Two qubits, and two modes with transverse and rotating-wave coupling

With Pauli matrices X, Y, Z and untruncated oscillators a and b, in units of a's quantum,
H = 0.25(Z₁ + Z₂) + a†a + b†b + 0.6(X₁ − X₂)(a + a†) + [(0.4X₁ − 0.4iY₁ + 0.2X₂ − 0.2iY₂)b† + h.c.].
Bound the ground energy E from below, by sums of squares and by constraints on the ground state's moments.

Bounds are rounded outwards (lower ones down, upper ones up). Gaps and percentages come from the printed numbers, unless stated otherwise.

H is real and commutes with Z₁Z₂(−1)^(a†a + b†b). A Ritz state with up to 16 quanta gives E ≤ −1.58046531, which is S ≈ 1.08 below the uncoupled level at −0.500. Dropping the squares A†A with A = 0.6(X₁ − X₂) + a and A†A with A = 0.4X₁ − 0.4iY₁ + 0.2X₂ − 0.2iY₂ + b leaves −1.12 − 0.07Z₁ + 0.17Z₂ + 0.56X₁X₂ − 0.16Y₁Y₂, so E ≥ −1.8470, a gap of 0.25 S.

Any other squares A†A may be dropped too, if what remains acts on the qubits alone. Letting A combine a, a†, b, b† and qubit operators of the same symmetry gives −1.6572, closing 71% of that gap. Further terms in A, the best pair first, with the runners-up in brackets:
Z₁Z₂b and Z₁Z₂b†: −1.6342, 80% closed (in their place, the pair with Z₁b would reach about −1.6344 and that with Z₁a −1.6345).
Z₁a and Z₁a†: −1.6093, 89% closed (in their place, the pair with Z₂a would reach about −1.6096 and that with Z₁b −1.6145).
iY₁X₂a and iY₁X₂a†: −1.5961, 94% closed (in their place, the pair with Z₁Z₂a would reach about −1.6003 and that with Y₁Y₂a −1.6013).
Z₂b and Z₂b†: −1.5932, 95% closed (in their place, the pair with Z₁b would reach about −1.5932 and that with Z₁Z₂a −1.5938).
Z₁b and Z₁b†: −1.5915, 96% closed (in their place, the pair with Z₁Z₂a would reach about −1.5919 and that with Y₁Y₂a −1.5919).

Pruned and rounded, such a certificate is H = R + Σ Qᵢⱼvᵢ†vⱼ, with Q positive semidefinite and given by its lower triangle:
v = (X₁, iY₁, X₂, iY₂, X₁Z₂, iY₁Z₂, a, a†, b, Z₁Z₂b, Z₁Z₂b†),
Q = [0.498; −0.077, 0.054; −0.271, −0.054, 0.435; −0.063, 0.032, −0.134, 0.306; −0.022, −0.015, −0.054, 0.271, 0.289; 0.015, 0.013, −0.032, −0.027, −0.048, 0.044; 0.596, 0.003, −0.577, 0.025, −0.017, 0.018, 0.983; 0.004, 0.003, −0.023, 0.025, 0.017, 0.018, 0, 0.017; 0.315, −0.182, 0.2, −0.2, −0.039, 0.004, 0, 0, 0.758; −0.016, 0.039, −0.021, −0.088, −0.133, 0.081, −0.015, 0.021, 0, 0.203; −0.012, 0, −0.021, 0.088, 0.085, 0.004, −0.021, 0.015, 0, 0, 0.039].
Expanding reproduces H's terms with oscillators, for example:
X₁a: 0.596 + 0.004 = 0.6
X₂a: −0.577 − 0.023 = −0.6
X₁b: 0.315 + 0.081 + 0.004 = 0.4
iY₁b: 0.182 + 0.133 + 0.085 = 0.4
X₂b: 0.2
iY₂b: 0.2
a†a: 0.983 + 0.017 = 1
b†b: 0.758 + 0.203 + 0.039 = 1
iY₁a: −0.003 + 0.003 = 0
iY₂a: −0.025 + 0.025 = 0
What remains is R = −1.682, so E ≥ −1.682. This short version closes 62% of the first gap.

Allowing every A that is linear in the oscillators is the same as minimizing ⟨H⟩ over moments of degree 2 with all ⟨A†A⟩ ≥ 0, and gives −1.5886. An eigenstate also has ⟨[H, O]⟩ = 0, which that optimum violates. Of the most violated cases, these four gain most, with shares from unrounded bounds:
[H, Z₁X₂a] = 0.6Z₁ − 0.6iY₁X₂ − Z₁X₂a + 0.5iZ₁Y₂a − 1.2i(Y₁X₂a² + Y₁X₂a†a) − 0.8(X₁X₂ab − X₁X₂b†a) − 0.8i(Y₁X₂ab + Y₁X₂b†a) + 0.4(Z₁Z₂ab − Z₁Z₂b†a) has the mean 0.079. Imposed alone, it closes 12% of what is left.
[H, iY₁a] = −0.6Z₁ + 0.6iY₁X₂ + 0.5X₁a − iY₁a − 1.2(Z₁a² + Z₁a†a) − 0.8(Z₁ab + Z₁b†a) has the mean 0.077. Imposed alone, it closes 2.6% of what is left.
[H, X₂a] = 0.6 − 0.6X₁X₂ − X₂a + 0.5iY₂a + 0.4(Z₂ab − Z₂b†a) has the mean −0.014. Imposed alone, it closes 2.3% of what is left.
[H, iY₁b] = −0.4 − 0.4Z₁ − 0.2iY₁X₂ − 0.2Y₁Y₂ + 0.5X₁b − iY₁b − 1.2(Z₁ab + Z₁a†b) − 0.8(Z₁b² + Z₁b†b) has the mean 0.023. Imposed alone, it closes 1.4% of what is left.
A ground state has ⟨O†[H, O]⟩ ≥ 0 as well, since O cannot lower its energy. The cases that limit the fourth moments are
O = a²: ⟨1.2(X₁a†²a − X₂a†²a) + 2a†²a²⟩ ≤ 0.
O = ab: ⟨0.4X₁a†b†a − 0.4iY₁a†b†a + 0.2X₂a†b†a − 0.2iY₂a†b†a + 0.6(X₁a†b†b − X₂a†b†b) + 2a†b†ab⟩ ≤ 0.
O = b²: ⟨0.8X₁b†²b − 0.8iY₁b†²b + 0.4X₂b†²b − 0.4iY₂b†²b + 2b†²b²⟩ ≤ 0.

In the table O runs over the products whose commutator fits the degree, and ⟨Oᵢ†[H, Oⱼ]⟩ is a positive matrix.
constraints | moments | lower bound | gap/S | time
degree 2: squares | 65 | −1.5886 | 0.0075 | 20 ms
and [H, O] | 65 | −1.5857 | 0.0048 | 20 ms
and O†[H, O] | 65 | −1.5857 | 0.0048 | 30 ms
degree 4: squares alone | 291 | −1.5886 | 0.0075 | 0.2 s
and O†[H, O] for O = a², ab, b² | 291 | −1.5817 | 0.0011 | 0.1 s
and [H, O] | 291 | −1.58078 | 2.9e-4 | 0.2 s
and O†[H, O] | 291 | −1.58046589 | 5.4e-7 | 0.7 s
Squares of degree 4 alone gain nothing, as their quartic terms cannot cancel. The solver's residuals are bounded with the ground state's ‖aᵏψ‖ ≤ 1.2ᵏ and ‖bᵏψ‖ ≤ 1.2ᵏ, which follow from taking those powers for O. Maximizing ⟨H⟩ under the last row's constraints gives E ≤ −1.5741 with no trial state.

With ⟨H⟩ held below the Ritz bound, the sixth row encloses these moments of the equal mixture of ground states:
moment | first row's optimum (uncertified) | proved
⟨Z₁⟩ | −0.147 | [−0.163, −0.155]
⟨Z₂⟩ | −0.216 | [−0.205, −0.200]
⟨X₁a⟩ | −1.105 | [−1.113, −1.107]
⟨X₂a⟩ | 1.115 | [1.113, 1.119]
⟨X₁b⟩ | −0.173 | [−0.165, −0.160]
⟨iY₁b⟩ | −0.131 | [−0.116, −0.114]
⟨X₂b⟩ | 0.185 | [0.181, 0.184]
⟨iY₂b⟩ | −0.086 | [−0.083, −0.078]
⟨a²⟩ | 1.332 | [1.332, 1.339]